Keeping one direction of a positive remainder for a hindered plane rotor

(a) A plane rotor has H = −d²/dθ² + V with V = cos θ − (1/4) cos 2θ, on 2π-periodic functions and in units of its rotational constant. E₀ is its lowest energy among states odd in θ. Compare V with a solvable potential, then improve that bound by the Cauchy–Schwarz inequality.
(b) As in (a), with V = 2 cos θ − (1/4) cos 2θ.
(c) As in (a), with V = 4 cos θ − (1/4) cos 2θ.

Bounds are rounded outwards (lower ones down, upper ones up). Percentages come from the rounded numbers as printed.

(a) Writing ψ = f(θ) sin θ turns H into −∇² + V on f, where ∇²f = f″ + 2f′ cot θ, with weight sin²θ, and V gains the constant 1. With c = cos θ ∈ [−1, 1] and the constant 1 included, V = −c²/2 + c + 5/4.

Without V, H₀ has the levels n(n + 2), with φ = 1 at energy e₀ = 0 and a gap Δ = 3 above it. The remainder P = V + 1/4 is nonnegative,
  V + 1/4 = −c²/2 + c + 3/2 = (c + 1)(3/2 − c/2) ≥ 0
and dropping it gives E₀ ≥ −1/4.

Keep instead P ≥ |Pφ⟩⟨Pφ|/⟨P⟩ and H₀ ≥ e₀ + Δ(1 − |φ⟩⟨φ|). Their sum exceeds e₀ by at least the lower eigenvalue δ of a 2 × 2 matrix on the span of φ and Pφ, with trace Δ + ⟨P²⟩/⟨P⟩ and determinant Δ⟨P⟩. Averaging over the normalized measure, ⟨cⁿ⁺²⟩/⟨cⁿ⟩ = (n + 1)/(n + 4) and odd moments vanish, so ⟨c²⟩ = 1/4 and ⟨c⁴⟩ = 1/8. Then
  ⟨P⟩ = ⟨−c²/2 + c + 3/2⟩ = −1/8 + 3/2 = 11/8
  ⟨P²⟩ = ⟨c⁴/4 − c³ − c²/2 + 3c + 9/4⟩ = 1/32 − 1/8 + 9/4 = 69/32
  trace = 3 + (69/32)/(11/8) = 201/44 and determinant = 33/8
so E₀ ≥ −1/4 + δ = −1/4 + 201/88 − √((201/88)² − 33/8) > 0.989. From above, φ itself gives E₀ ≤ −1/4 + 11/8 = 9/8 = 1.125.

Take f = 1 − c/2 + c²/4, so that f′ = (1/2 − c/2) sin θ. With ⟨c⁶⟩ = 5/64 as well,
  norm = ⟨c⁴/16 − c³/4 + 3c²/4 − c + 1⟩ = 1/128 + 3/16 + 1 = 153/128
  kinetic = ⟨−c⁴/4 + c³/2 − c/2 + 1/4⟩ = −1/32 + 1/4 = 7/32
  potential = ⟨−c⁶/32 + 3c⁵/16 − 35c⁴/64 + 15c³/16 − 9c²/16 − c/4 + 5/4⟩ = −5/2048 − 35/512 − 9/64 + 5/4 = 2127/2048
and E₀ ≤ (7/32 + 2127/2048)/(153/128) = 2575/2448 < 1.052.

So 0.989 ≤ E₀ ≤ 1.052, a gap of 2.8% of the height above the bottom of the well (2.29). Numerically (uncertified) E₀ ≈ 1.0350. On the same scale the lower bounds −0.250 and 0.989 miss it by 56% and 2.0%, and the upper bounds 1.125 and 1.052 by 3.9% and 0.74%. The projection recovers 96% of what dropping P lost.

(b) With c = cos θ ∈ [−1, 1] and the constant 1 included, V = −c²/2 + 2c + 5/4.

Without V, H₀ has the levels n(n + 2), with φ = 1 at energy e₀ = 0 and a gap Δ = 3 above it. The remainder P = V + 5/4 is nonnegative,
  V + 5/4 = −c²/2 + 2c + 5/2 = (c + 1)(5/2 − c/2) ≥ 0
and dropping it gives E₀ ≥ −5/4.

Averaging over the normalized measure, ⟨cⁿ⁺²⟩/⟨cⁿ⟩ = (n + 1)/(n + 4) and odd moments vanish, so ⟨c²⟩ = 1/4 and ⟨c⁴⟩ = 1/8. Then
  ⟨P⟩ = ⟨−c²/2 + 2c + 5/2⟩ = −1/8 + 5/2 = 19/8
  ⟨P²⟩ = ⟨c⁴/4 − 2c³ + 3c²/2 + 10c + 25/4⟩ = 1/32 + 3/8 + 25/4 = 213/32
  trace = 3 + (213/32)/(19/8) = 441/76 and determinant = 57/8
so E₀ ≥ −5/4 + δ = −5/4 + 441/152 − √((441/152)² − 57/8) > 0.51. From above, φ itself gives E₀ ≤ −5/4 + 19/8 = 9/8 < 1.13.

Take f = 1 − c + c²/2, so that f′ = (1 − c) sin θ. With ⟨c⁶⟩ = 5/64 as well,
  norm = ⟨c⁴/4 − c³ + 2c² − 2c + 1⟩ = 1/32 + 1/2 + 1 = 49/32
  kinetic = ⟨−c⁴ + 2c³ − 2c + 1⟩ = −1/8 + 1 = 7/8
  potential = ⟨−c⁶/8 + c⁵ − 43c⁴/16 + 15c³/4 − 2c² − c/2 + 5/4⟩ = −5/512 − 43/128 − 1/2 + 5/4 = 207/512
and E₀ ≤ (7/8 + 207/512)/(49/32) = 655/784 < 0.84.

So 0.51 ≤ E₀ ≤ 0.84, a gap of 11% of the height above the bottom of the well (3.04). Numerically (uncertified) E₀ ≈ 0.789. On the same scale the lower bounds −1.25 and 0.51 miss it by 67% and 9.2%, and the upper bounds 1.13 and 0.84 by 11% and 1.7%. The projection recovers 86% of what dropping P lost.

(c) With c = cos θ ∈ [−1, 1] and the constant 1 included, V = −c²/2 + 4c + 5/4.

Without V, H₀ has the levels n(n + 2), with φ = 1 at energy e₀ = 0 and a gap Δ = 3 above it. The remainder P = V + 13/4 is nonnegative,
  V + 13/4 = −c²/2 + 4c + 9/2 = (c + 1)(9/2 − c/2) ≥ 0
and dropping it gives E₀ ≥ −13/4.

Averaging over the normalized measure, ⟨cⁿ⁺²⟩/⟨cⁿ⟩ = (n + 1)/(n + 4) and odd moments vanish, so ⟨c²⟩ = 1/4 and ⟨c⁴⟩ = 1/8. Then
  ⟨P⟩ = ⟨−c²/2 + 4c + 9/2⟩ = −1/8 + 9/2 = 35/8
  ⟨P²⟩ = ⟨c⁴/4 − 4c³ + 23c²/2 + 36c + 81/4⟩ = 1/32 + 23/8 + 81/4 = 741/32
  trace = 3 + (741/32)/(35/8) = 1161/140 and determinant = 105/8
so E₀ ≥ −13/4 + δ = −13/4 + 1161/280 − √((1161/280)² − 105/8) > −1.13. From above, φ itself gives E₀ ≤ −13/4 + 35/8 = 9/8 < 1.13.

Take f = 1 − 2c + c², so that f′ = (2 − 2c) sin θ. With ⟨c⁶⟩ = 5/64 as well,
  norm = ⟨c⁴ − 4c³ + 6c² − 4c + 1⟩ = 1/8 + 3/2 + 1 = 21/8
  kinetic = ⟨−4c⁴ + 8c³ − 8c + 4⟩ = −1/2 + 4 = 7/2
  potential = ⟨−c⁶/2 + 6c⁵ − 71c⁴/4 + 21c³ − 9c² − c + 5/4⟩ = −5/128 − 71/32 − 9/4 + 5/4 = −417/128
and E₀ ≤ (7/2 − 417/128)/(21/8) = 31/336 < 0.10.

So −1.13 ≤ E₀ ≤ 0.10, a gap of 29% of the height above the bottom of the well (4.22). Numerically (uncertified) E₀ ≈ −0.031. On the same scale the lower bounds −3.25 and −1.13 miss it by 76% and 26%, and the upper bounds 1.13 and 0.10 by 28% and 3.1%. The projection recovers 66% of what dropping P lost. Temple's inequality can't use this φ and this gap, because ⟨P⟩ ≥ Δ.